Bosons with density-assisted hopping on the honeycomb bilayer at filling 1/2

Each site of the infinite honeycomb bilayer (one layer directly above the other) holds any number of bosons, n = b†b. A site has 3 in-plane bonds and 1 interlayer bond.
H = −Σ_in-plane K_ij − ¼ Σ_interlayer K_ij + Σ u_i, with K_ij = b_i†b_j + ½b_i†(n_i + n_j)b_j + h.c. and u = 8n(n − 1).
Bound e, the lowest energy per site at mean density ⟨n⟩ = 1/2.

Bounds and percentage ranges are rounded outwards (lower ends down, upper ends up). Gaps and other percentages come from the printed numbers.

Anderson's bound writes H as a sum of overlapping cluster Hamiltonians h, each at least its lowest level. A chemical potential handles the density: replacing u by v = u + 1.4n shifts e by 0.7. Each h conserves N = Σ n, so small N can be diagonalized (levels at or near the minimum are rounded down, to certified floors). For the tail of large N, h is bounded by a sum of one-site floors, since K_ij ≤ κ_i + κ_j with κ = ½n + n².
An in-plane bond has h = −K₁₂ + (4/13)(v₁ + v₂). On |1, 1⟩, |2, 0⟩ (symmetrized) it is [56/65, −3; −3, 376/65]. For N = 0…2 the lowest levels are 0, −0.5693, −0.558. For whole n the floor is (19/13)n² − (329/130)n ≥ 2n − 209/65 on each end, so h ≥ 2N − 418/65, which is at least −0.4308 from N = 3 on.
An interlayer bond has 1/4 times the h of an in-plane bond.
So e ≥ −0.7 + 3/2 × (−0.5693) + 1/2 × (−0.1424) ≥ −1.626.

For the star of bonds around a site, let h be 0.51u + 1.02n at the centre, plus the mean of 0.45u + 0.91n − 1.5K over its 3 in-plane neighbours, plus 0.04u + 0.06n − 0.125K for its interlayer neighbour. For N = 0…5 the lowest levels are 0, −0.29, −0.4078, −0.4069, −0.28, 0.1, and none is below 0.734 from there to N = 8. For whole n the floor is 2.455n² − 3.8725n ≥ n − 2.4175 on the centre, 0.7n² − (86/75)n ≥ n − 112/75 on each of 3 tips and 0.195n² − 0.3225n ≥ n − 2.2125 on one tip, so h ≥ N − 9.11, which is at least −0.11 from N = 9 on. The stars add up to H with u replaced by u + 1.99n, so e ≥ −0.995 − 0.4078 ≥ −1.403.

Trial states bound e from above. The best Gutzwiller product of one-site states that was found has probabilities P(0), P(1), … ≈ 0.527, 0.447, 0.026, <0.001, … with |⟨b⟩| = 0.64. From its unrounded amplitudes, on-site energy 0.4343 and hopping −1.6865 give e ≤ −1.252. Products of clusters of 2 sites, holding 1/3 of the in-plane bonds, give −1.263. Those of 4 sites, holding 1/2 of the in-plane bonds, give −1.270.

In the table, a cluster's bonds first have equal weights within a class, each with its share of its ends. Then each u, n and bond gets its own weight. The chemical potential is optimized for every entry. Sectors up to the listed N are certified one by one, on symmetric states, which hold the lowest level by Perron–Frobenius. A double star is a bond and every bond that touches it. 'With all neighbours' adds every adjacent site, and all bonds among them. Gaps from the reweighted bounds to −1.270 are relative to T = 1.67, the size of the hopping energy in the cluster product.
clusters | sites | N ≤ | states in the largest sector | e ≥ (equal) | e ≥ (reweighted) | gap | seconds
bonds | 2, 2 | 24 | 13 | −1.626 | −1.626 | 21% | 0.1
4-rings | 4 | 6 | 24 | −1.536 | −1.536 | 16% | 0.03
stars | 5 | 8 | 136 | −1.404 | −1.403 | 8.0% | 0.1
two 4-rings on one bond | 6 | 9 | 518 | −1.428 | −1.425 | 9.3% | 0.3
double stars | 8, 8 | 17 | 58773 | −1.387 | −1.368 | 5.9% | 26
bonds with all neighbours | 8, 8 | 17 | 58773 | −1.390 | −1.368 | 5.9% | 30

Once averaged over the lattice's symmetries, a state has the same ⟨n⟩, ⟨u⟩ and ⟨K⟩ throughout each class, and reweighting exploits that. The optimum of the equally weighted bonds with all neighbours has these uncertified averages (leaving out a cluster whose bonds' best weights are nearly 0, where any missing share lies):
part | averages | its best share of the class's u or K
α: 2 sites of degree 4 | ⟨n⟩ = 0.49, ⟨u⟩ = 0.29 | 0.67
β: 4 sites of degree 1 | ⟨n⟩ = 0.49, ⟨u⟩ = 0.26 | 0.29
γ: 2 sites of degree 2 | ⟨n⟩ = 0.53, ⟨u⟩ = 0.18 | 0.04
1 in-plane bond α–α | ⟨K⟩ = 0.97 | 0.35
4 in-plane bonds α–β | ⟨K⟩ = 1.02 | 0.65
2 interlayer bonds α–γ | ⟨K⟩ = 0.77 | 0.99
1 in-plane bond γ–γ | ⟨K⟩ = 1.10 | <0.01
After reweighting, ⟨u⟩ = 0.31 on sites, ⟨K⟩ = 1.04 to 1.05 on in-plane bonds and ⟨K⟩ = 0.99 on interlayer bonds. Leaving the weights of n, of u or of the bonds unoptimized gives −1.381, −1.387 or −1.387. With all weights free, also making equivalent sites agree on every P(n) up to n = 4 adds nothing visible. Thus −1.368 ≤ e ≤ −1.270, and the Gutzwiller bound is too high by 1.0% to 7.0% of T.

With the hopping scaled by s, using reweighted stars:
s | e ≥ | Gutzwiller e ≤ | its largest |⟨b⟩|
1/4 | −0.286 | −0.228 | 0.54
1/2 | −0.620 | −0.511 | 0.58
3/4 | −0.995 | −0.854 | 0.62
5/4 | −1.836 | −1.694 | 0.66
As e is concave in s, the true hopping energy at s = 1 is at least (−1.836 + 1.27)/0.25 = −2.264 and at most (−1.27 + 0.286)/0.75 = −1.312.